A two-dimensional donor in a magnetic field B = 2

With a fixed charge and no spin, H = ½(p + A)² − 1/r, with A = (−y, x), in effective atomic units. Enclose E, the lowest level with L_z = m = −2, in the 2D continuum.

Bounds, including intermediate ones, are rounded outwards (lower ones down, upper ones up), and each ε up to which W ≥ 0 is proved is rounded down. Gaps and percentages come from the printed numbers.

In this sector H = H₀ − 1/r with H₀ = ½p² + ½r² − 2. Its transverse frequency is 1. Its spectrum in the sector starts at E₀ = 3·1 − 2 = 1.

Dropping the diamagnetic term leaves the Coulomb level n = 5/2, so E ≥ −2/25 − 2. By the diamagnetic inequality, E ≥ −2. The tangent ½r² ≥ 1.833 − 1.68/r² turns |m| = 2 into 0.8 and n into 1.3, so E ≥ −0.4629. Giving 0.105p² to the attraction puts its level n = 5/2 at −0.08/0.21. Then H₀ − 0.105p² starts at 3·√0.79 − 2 ≥ 0.6664. Together, E ≥ 0.2854. From above, the trial function r² e^(−λr) with n = 5/2 has ⟨H⟩ = 0.5λ² − 0.4λ − 2 + 5.25/λ², and λ = 1.9 gives E ≤ 0.4993.

To prove E ≥ ε, show that H − ε has no negative eigenvalue. For a share t of the kinetic energy, write H − ε = [t(p² + λ²)/2 − 1/r] + W. The bracket is diagonal in the Sturmians, which are Coulomb functions with the common exponent λ and ⟨1/r⟩ = 1. Its entries are tλn − 1, with n = radial nodes + |m| + ½, so only the first few are negative. If W ≥ 0, then W ≥ WP(PWP)⁻¹PW for any projector P (Aronszajn), and with P on a few Sturmians that leaves a finite matrix. For one function φ, with w = ⟨s, Wφ⟩ on each Sturmian s, the determinant changes sign, so that one negative eigenvalue is lifted, if ⟨φ, Wφ⟩ + Σw²/(tλn − 1) < 0. Sturmians left out of a table have w = 0.

Take t = 0.1731, λ = 2.2 and ε = 0.3091. Then H₀ − 0.08655p² starts at 3·√0.8269 − 2 ≥ 0.72802. That is at least ε + tλ²/2 = 0.728002, so W ≥ 0. For the single Sturmian φ with n = 5/2,
  Wφ = [4.54795/r − 4.7291 + ½r²]φ.
The table has each operator's element between s and φ at λ = 1. By scaling, w is their sum with the weights −4.7291/2.2 ≈ −2.1496 and 0.5/2.2³ ≈ 0.046957, plus 4.54795 for s = φ.
s (n) | overlap | r² | w | tλn − 1 | w²/(tλn − 1)
5/2 | 5/2 | 105/4 | 0.4066 | −0.04795 | −3.448
7/2 | −√5/2 | −63√5/4 | 0.7496 | 0.33287 | 1.688
9/2 | 0 | 21√15/4 | 0.9548 | 0.71369 | 1.277
11/2 | 0 | −3√35/4 | −0.2084 | 1.09451 | 0.03968
The last column and ⟨φ, Wφ⟩ = 0.4066 add up to −0.037 < 0. That lifts the bracket's only negative entry, so E ≥ 0.3091.

Now P takes all Sturmians with n ≤ N. The upper bound is Rayleigh–Ritz's in the same shells, with its own λ, and both are checked in interval arithmetic.
N | functions | λ | t | lower | upper | gap/binding | seconds, given λ
5/2 | 1 | 2.2 | 0.1731 | 0.309 | 0.50 | 0.28 | 0.02
7/2 | 2 | 2.9 | 0.12 | 0.3096 | 0.354 | 0.065 | 0.02
9/2 | 3 | 2.4 | 0.155 | 0.3113 | 0.329 | 0.026 | 0.02
13/2 | 5 | 2.7 | 0.1324 | 0.31141 | 0.3131 | 0.0025 | 0.03
17/2 | 7 | 2.7 | 0.1324 | 0.31151 | 0.311692 | 2.6e-4 | 0.02
23/2 | 10 | 5 | 0.0491 | 0.311616 | 0.3116349 | 2.7e-5 | 0.03
31/2 | 14 | 4 | 0.072 | 0.311633581 | 0.311633611 | 4.4e-8 | 0.02
The binding energy obeys 0.688366389 ≤ E₀ − E ≤ 0.688366419, and relative gaps use its lower end. The earlier lower bounds fall short of the best upper one by 347% (free atom), 336% (diamagnetic inequality), 113% (tangent), 3.8% (shared kinetic energy) and 0.37% (one-function projection). For a host like GaAs (mass 0.067, permittivity 12.5) the energy unit is 11.7 meV, so this level lies about 8.05 meV below E₀ at 13.5 T.

At N = 23/2 and λ = 5, a small t leaves more Sturmians with tλn < 1, and a large t makes W ≥ 0 fail sooner:
t | 1/(tλ) | W ≥ 0 is proved up to ε = | lower
0.005 | 40.0 | 0.9299 | none found
0.01 | 20.0 | 0.8599 | none found
0.03 | 6.67 | 0.5796 | 0.311534
0.0491 | 4.07 | 0.31167 | 0.311616
0.098 | 2.04 | −0.3758 | −0.376

The best Ritz function's moments (uncertified), with the first trial's in brackets, are ⟨1/r⟩ ≈ 0.714 (0.760) and ⟨r²⟩ ≈ 2.67 (2.91).

Other levels, bounded the same way:
sector | level | lower | upper | level − E ≥ | ≤
m = 0 | 1 | −1.83621 | −1.83620 | −2.14785 | −2.14783
m = −1 | 1 | 0.03962 | 0.03963 | −0.27202 | −0.27200
m = −3 | 1 | 0.43461 | 0.43463 | 0.12297 | 0.12300

Varying B:
B | E₀ | binding at least | at most
0.7 | 0.35 | 0.41796 | 0.41797
1.4 | 0.7 | 0.58008 | 0.58011
2 | 1 | 0.68836 | 0.68837
2.8 | 1.4 | 0.80991 | 0.80994